Quantum bond vibrations in a C₁₆H₁₀²⁻ skeleton with one five-membered ring and three six-membered rings

In a Su–Schrieffer–Heeger model without Coulomb terms, 18 π electrons in all, each of spin ½, move on 16 carbon atoms, bonded along 1–2–3–4–5–6–1, 2–13–12–11–10–3, 4–7–8–9–10, 7–16–15–14–8. The one-electron matrix h has −t on each of the 19 bonds, and each t is the coordinate of its own untruncated oscillator, with the potential (t − 1)²/κ and the quantum ω. In units of an unstrained bond's hopping, κ = 0.8 and ω = 0.05. Enclose the ground energy E, counted from the free oscillators' zero-point energy.

Bounds are rounded outwards (lower ones down, upper ones up), and both terms of a bond's energy are rounded so as to lower it. The tables' gaps come from the printed numbers.

At t = 1, det(x + h) = (x − 1)(x + 1)(x¹⁴ − 18x¹² + 125x¹⁰ − 2x⁹ − 428x⁸ + 22x⁷ + 760x⁶ − 80x⁵ − 664x⁴ + 114x³ + 230x² − 54x − 9). The occupied Hückel levels are −2.530, −2.080, −1.749, −1.417, −1.124, −1.000, −0.771, −0.433, 0.115, which before rounding give −21.979. A Lewis structure that doubles 1–6, 2–13, 3–10, 4–5, 7–16, 8–9, 11–12, at t = 1.8, gives E ≤ −7·2.8 = −19.6.

At any geometry the electrons' energy is at least −tr|X| + 2μ, with X = h − μ, and tr|X| ≤ tr(A + XA⁻¹X)/2 for every matrix A > 0. That is quadratic in the t's, so H lies above a set of softened harmonic oscillators. For μ = 0 and a diagonal A, each atom adds −A/2. A bond gains −ct², with c the mean of 1/A on its two atoms, and its ground energy is −c/(1 − κc) + (ω/2)(√(1 − κc) − 1).
A = 2.3, as in McClelland's bound, gives E ≥ −16·1.15 − 19(0.6667 + 0.0049) = −31.1604. Better, take A = 2.2 on the ten atoms with two bonds and 2.6 on the six atoms with three bonds:
six bonds of type 2–2: c = 5/11, 1 − κc = 7/11, energy −0.7143 − 0.0051
eight bonds of type 2–3: c = 60/143, 1 − κc = 95/143, energy −0.6316 − 0.0047
five bonds of type 3–3: c = 5/13, 1 − κc = 9/13, energy −0.5556 − 0.0042
So E ≥ −(10·2.2 + 6·2.6)/2 − 6·0.7194 − 8·0.6363 − 5·0.5598 = −31.0058.

From above, relaxing the bonds to t = 1 + κp, with p the bond order, moves the levels to −3.64, −3.05, −2.60, −2.09, −1.66, −1.50, −1.10, −0.65, 0.15, at an elastic cost of 5.170. From the unrounded levels, that determinant gives E ≤ −27.139, and mixing in states with one phonon and one electron–hole pair gives E ≤ −27.176 (40 ms). The unrounded levels' HOMO–LUMO gap goes from 0.826 to 1.259. The tables give upper minus lower bound relative to the upper bound's gain over Hückel, here 5.197. The choice A = |X|, with μ at the Fermi level, makes the inequality exact at one geometry. At the relaxed one its diagonal is 1.96, 2.33, 2.26, 2.29, 1.97, 2.06, 2.32, 2.37, 1.86, 2.35, 1.93, 2.07, 1.93, 2.02, 2.10, 2.04. The first two rows are worked above, and each later bound is a separate certificate with a full matrix A.
A | E ≥ | gap
a number | −31.1604 | 77%
by number of bonds | −31.0058 | 74%
|X| with every t ≈ 1.46 | −27.362 | 3.6%
|X| at the relaxed geometry | −27.292 | 2.2%
optimized (0.1 s) | −27.288 | 2.2%

At the relaxed geometry the comparison potential touches the true one and is convex, so for classical nuclei that geometry is the global minimum (to 10⁻⁶ in energy). The optimized A leaves frequencies of 0.53 to 0.82 times ω. Against the determinant it loses 0.149, 1.2% of that in the potential's minimum and 98.8% in zero-point energy, while the phonon admixture gains 0.037. Uncertified:
bonds | Hückel p | relaxed t | mean t in the lower bound
1–2 | 0.56 | 1.44 | 1.44
1–6, 15–16 | 0.67 | 1.54 | 1.54
2–3 | 0.53 | 1.43 | 1.42
2–13 | 0.55 | 1.43 | 1.43
3–4 | 0.55 | 1.46 | 1.45
3–10 | 0.49 | 1.37 | 1.37
4–5 | 0.57 | 1.46 | 1.46
4–7 | 0.47 | 1.35 | 1.35
5–6 | 0.67 | 1.53 | 1.52
7–8 | 0.52 | 1.42 | 1.42
7–16 | 0.56 | 1.45 | 1.45
8–9 | 0.51 | 1.38 | 1.38
8–14 | 0.58 | 1.47 | 1.47
9–10 | 0.62 | 1.53 | 1.52
10–11 | 0.52 | 1.39 | 1.39
11–12 | 0.69 | 1.56 | 1.55
12–13 | 0.65 | 1.52 | 1.51
14–15 | 0.63 | 1.50 | 1.50

one change | range of relaxed t | E ≥, relaxed A | E ≥, optimized A | E ≤ | gap
ω = 0.03 | as above | −27.231 | −27.229 | −27.162 | 1.3%
ω = 0.3 | as above | −28.049 | −27.982 | −27.333 | 12%
ω = 0.5 | as above | −28.656 | −28.501 | −27.435 | 20%
ω = 1 | as above | −30.171 | −29.707 | −27.639 | 37%
κ = 0.1 | 1.05 to 1.07 | −22.647 | −22.646 | −22.629 | 2.6%
κ = 0.2 | 1.09 to 1.14 | −23.312 | −23.311 | −23.279 | 2.5%
κ = 0.3 | 1.14 to 1.21 | −23.977 | −23.976 | −23.929 | 2.4%
κ = 1.2 | 1.51 to 1.85 | −29.943 | −29.934 | −29.774 | 2.1%
κ = 1.5 | 1.62 to 2.08 | unstable | −31.925 | −31.724 | 2.1%